Rydberg blockade on a king's graph with vacancies (40 atoms), at detuning Δ = 6

40 atoms sit on a square grid of spacing 1 (dots are empty):
  1  2  .  3  4  5  6
  7  8  9 10 11  .  .
 12 13 14 15 16 17 18
  . 19 20  . 21 22 23
 24 25 26 27  . 28 29
 30 31 32  . 33 34 35
 36 37  . 38 39 40  .
A radius of 1.6 blockades 105 pairs. No such pair may be doubly excited. In units of half the Rabi frequency, H = −Σ σˣᵢ − Δk on the allowed configurations, where k counts excited atoms and Δ = 6. Bound the lowest energy E₀.

Bounds, including those on Hψ/ψ, ⟨k⟩ and the cliques' levels, are rounded outwards (lower ones down, upper ones up). Widths come from the printed bounds.

Keeping the blockade only inside the cliques {1,2,7}, {3,4,10,11}, {5,6}, {8,9,13,14}, {12}, {15,16,21}, {17,18,22,23}, {19,24,25}, {20,26,27}, {28,29,35}, {30,31,36,37}, {32,38}, {33,34,39,40} enlarges the space, which can only lower the energy. Each clique is then a superatom whose drive grows as √size, with lowest level −(6 + √(36 + 4×4))/2 > −6.606, −(6 + √(36 + 4×3))/2 > −6.465, −(6 + √(36 + 4×2))/2 > −6.317 and −(6 + √(36 + 4×1))/2 > −6.163, so E₀ ≥ −5×6.606 − 5×6.465 − 2×6.317 − 6.163 = −84.152. Keeping it inside the larger parts {1…20} and {21…40}, with 2341 and 2081 states, certified diagonalization gives E₀ ≥ −49.300 − 43.704 = −93.004.

Off-diagonal elements are ≤ 0, so E₀ ≥ min Hψ/ψ for any ψ > 0 (Barta). The N(k) configurations with k excitations leave at most F(k) atoms free to be excited. Take ψ = 1.9ᵏ. Then Hψ/ψ (last column) is lowest for an excited set that leaves the most free:
k | N | F | −k/1.9 − 6k − 1.9F ≥
0 | 1 | 40 | −76
1 | 40 | 38 | −78.73
2 | 675 | 34 | −77.66
3 | 6308 | 31 | −78.48
4 | 36,083 | 27 | −77.41
5 | 132,109 | 25 | −80.14
6 | 315,325 | 21 | −79.06
7 | 491,782 | 18 | −79.89
8 | 496,111 | 15 | −80.72
9 | 316,611 | 13 | −83.44
10 | 123,239 | 9 | −82.37
11 | 27,552 | 7 | −85.09
12 | 3140 | 3 | −84.02
13 | 135 | 0 | −84.85
So this ψ gives E₀ ≥ −85.09. From above, ψ = 10.2ᵏ weights the rows by N×104.04ᵏ, mostly k = 11 (1.5%), k = 12 (18.0%) and k = 13 (80.4%). The unrounded weights give ⟨k⟩ ≥ 12.7878, so E₀ ≤ −(6 + 2/10.2)⟨k⟩ ≤ −79.23.

Now let ψ be any function of k. Barta gives E₀ ≥ −84.41 if every ratio r(k) = ψ(k+1)/ψ(k) has F(k)r(k) ≤ 84.41 − 6k − k/r(k−1). Rounding each down:
  r(0) = 84.41/40 → 2.11
  r(1) = (84.41 − 6 − 1/2.11)/38 → 2.05
  r(2) = (84.41 − 12 − 2/2.05)/34 → 2.101
  r(3) = (84.41 − 18 − 3/2.101)/31 → 2.096
  r(4) = (84.41 − 24 − 4/2.096)/27 → 2.166
  r(5) = (84.41 − 30 − 5/2.166)/25 → 2.084
  r(6) = (84.41 − 36 − 6/2.084)/21 → 2.168
  r(7) = (84.41 − 42 − 7/2.168)/18 → 2.176
  r(8) = (84.41 − 48 − 8/2.176)/15 → 2.182
  r(9) = (84.41 − 54 − 9/2.182)/13 → 2.021
  r(10) = (84.41 − 60 − 10/2.021)/9 → 2.162
  r(11) = (84.41 − 66 − 11/2.162)/7 → 1.903
  r(12) = (84.41 − 72 − 12/1.903)/3 → 2.034
and finally 84.41 − 78 − 13/2.034 ≈ 0.019 ≥ 0. This is a tridiagonal eigenproblem with squared off-diagonals (k+1)F(k) = 40, 76, 102, 124, 135, 150, 147, 144, 135, 130, 99, 84, 39. Rayleigh's upper bound replaces F(k) by its mean (k+1)N(k+1)/N(k), giving 40, 67.5, 84.1, 91.5, 91.5, 85.9, 76.4, 64.6, 51.7, 38.9, 27.1, 16.4, 7.27.

Barta's and Rayleigh's bounds, each optimized separately, with parameters counted after symmetry and widths relative to the 1.24 that driving provably gains below −78:
  ψ(k), from the two tridiagonal eigenvalues (13 parameters): [−84.41, −79.24], 417%
The cliques do better from below, and narrow that to [−84.152, −79.24], 396%.

Elsewhere ψ(k) gives [−8.67, −7.75] at Δ = −4, [−22.70, −17.46] at Δ = 0, [−39.42, −30.68] at Δ = 2 and [−261.97, −260.36] at Δ = 20. For large Δ the ends approach −13Δ − 39/Δ and −13Δ − 7.27/Δ.